Completing the square for a well between two plateaus

(a) A particle on the line has H = −d²/dx² + V with V = (1/4) tanh³x + 4 tanh²x + 2 tanh x (ħ²/2m = 1). E₀ is its lowest energy. Bound E₀ from below by factorizing H, and from above by a trial state.
(b) As in (a), with V = (1/4) tanh³x + 12 tanh²x + 2 tanh x.
(c) As in (a), with V = (1/4) tanh³x + 20 tanh²x + 2 tanh x.

Bounds are rounded outwards (lower ones down, upper ones up). Gaps, and the percentages by which bounds miss, come from the rounded numbers as printed.

(a) Put t = tanh x ∈ (−1, 1), so that t′ = 1 − t² and V = t³/4 + 4t² + 2t, which tends to 7/4 on the left and 25/4 on the right.

For real W(x), integrating ‖ψ′ + Wψ‖² by parts gives H = A†A + U, with A = d/dx + W and U = V + W′ − W². As A†A ≥ 0, E₀ ≥ inf U, and a number lies under U if the difference can be written with no negative term.

With W = at, U = t³/4 + (−a² − a + 4)t² + 2t + a, and inf U is largest near a = 1.01. For W = t,
  W′ = 1 − t² and W² = t²
  U = t³/4 + 2t² + 2t + 1
  U − 2/5 = t³/4 + 2t² + 2t + 3/5 = (5/3)(t + 3/5)² + t²(t/4 + 1/3) ≥ 0
so E₀ ≥ 2/5 = 0.4.

With W = bt + a, U = t³/4 + (−b² − b + 4)t² + (2 − 2ab)t + b − a², and inf U is largest near a = 0.657 and b = 1.49. For W = 3t/2 + 2/3,
  W′ = 3/2 − 3t²/2 and W² = 9t²/4 + 2t + 4/9
  U = t³/4 + t²/4 + 19/18
  U − 19/18 = t³/4 + t²/4 = (1/4)t²(t + 1) ≥ 0
so E₀ ≥ 19/18 > 1.05555.

Upper bound. The mean energy of any trial state is at least E₀. Take ψ = φ = e^(−2x/3) (sech x)^(3/2), so that ψ′/φ = −3t/2 − 2/3. Averaging over the normalized φ², (n + 3)⟨tⁿ⁺¹⟩ = n⟨tⁿ⁻¹⟩ − (4/3)⟨tⁿ⟩, so ⟨t⟩ = −4/9, ⟨t²⟩ = 43/108 and ⟨t³⟩ = −23/81. Then
  kinetic = ⟨9t²/4 + 2t + 4/9⟩ = 43/48 − 8/9 + 4/9 = 65/144
  potential = ⟨t³/4 + 4t² + 2t⟩ = −23/324 + 43/27 − 8/9 = 205/324
and E₀ ≤ 65/144 + 205/324 = 1405/1296 < 1.08411.

So 1.05555 ≤ E₀ ≤ 1.08411, a gap of 4.3% of the binding energy (0.666 below the continuum at 7/4). Numerically (uncertified) E₀ ≈ 1.083774. On the same scale the lower bounds 0.40000 and 1.05555 miss it by 103% and 4.2%, and the upper by 0.050%. In the numerical state, and for the last W, ⟨A†A⟩ makes up 1% of E₀ − 19/18 and ⟨U − 19/18⟩ the other 99%.

(b) Put t = tanh x ∈ (−1, 1), so that t′ = 1 − t² and V = t³/4 + 12t² + 2t, which tends to 39/4 on the left and 57/4 on the right.

With W = at, U = t³/4 + (−a² − a + 12)t² + 2t + a, and inf U is largest near a = 2.60. For W = 5t/2,
  W′ = 5/2 − 5t²/2 and W² = 25t²/4
  U = t³/4 + 13t²/4 + 2t + 5/2
  U − 13/6 = t³/4 + 13t²/4 + 2t + 1/3 = 3(t + 1/3)² + (1/4)t²(t + 1) ≥ 0
so E₀ ≥ 13/6 > 2.1666.

Upper bound. Take ψ = φ = e^(−x/3) sech³x, so that ψ′/φ = −3t − 1/3. Averaging over the normalized φ², (n + 6)⟨tⁿ⁺¹⟩ = n⟨tⁿ⁻¹⟩ − (2/3)⟨tⁿ⟩, so ⟨t⟩ = −1/9, ⟨t²⟩ = 29/189 and ⟨t³⟩ = −23/567. Then
  kinetic = ⟨9t² + 2t + 1/9⟩ = 29/21 − 2/9 + 1/9 = 80/63
  potential = ⟨t³/4 + 12t² + 2t⟩ = −23/2268 + 116/63 − 2/9 = 3649/2268
and E₀ ≤ 80/63 + 3649/2268 = 6529/2268 < 2.8788.

So 2.1666 ≤ E₀ ≤ 2.8788, a gap of 24% of the zero-point energy (2.96). Numerically (uncertified) E₀ ≈ 2.87846. On the same scale the lower bound misses it by 24%, and the upper by 0.011%. In the numerical state, ⟨A†A⟩ makes up 17% of E₀ − 13/6 and ⟨U − 13/6⟩ the other 83%.

(c) Put t = tanh x ∈ (−1, 1), so that t′ = 1 − t² and V = t³/4 + 20t² + 2t, which tends to 71/4 on the left and 89/4 on the right.

With W = at, U = t³/4 + (−a² − a + 20)t² + 2t + a, and inf U is largest near a = 3.65. For W = 7t/2,
  W′ = 7/2 − 7t²/2 and W² = 49t²/4
  U = t³/4 + 17t²/4 + 2t + 7/2
  U − 13/4 = t³/4 + 17t²/4 + 2t + 1/4 = 4(t + 1/4)² + (1/4)t²(t + 1) ≥ 0
so E₀ ≥ 13/4 = 3.25.

Upper bound. Take ψ = φ = e^(−x/4) sech⁴x, so that ψ′/φ = −4t − 1/4. Averaging over the normalized φ², (n + 8)⟨tⁿ⁺¹⟩ = n⟨tⁿ⁻¹⟩ − (1/2)⟨tⁿ⟩, so ⟨t⟩ = −1/16, ⟨t²⟩ = 11/96 and ⟨t³⟩ = −7/384. Then
  kinetic = ⟨16t² + 2t + 1/16⟩ = 11/6 − 1/8 + 1/16 = 85/48
  potential = ⟨t³/4 + 20t² + 2t⟩ = −7/1536 + 55/24 − 1/8 = 1107/512
and E₀ ≤ 85/48 + 1107/512 = 6041/1536 < 3.9330.

So 3.2500 ≤ E₀ ≤ 3.9330, a gap of 17% of the zero-point energy (3.98). Numerically (uncertified) E₀ ≈ 3.93284. On the same scale the lower bound misses it by 17%, and the upper by 0.0040%. In the numerical state, ⟨A†A⟩ makes up 12% of E₀ − 13/4 and ⟨U − 13/4⟩ the other 88%.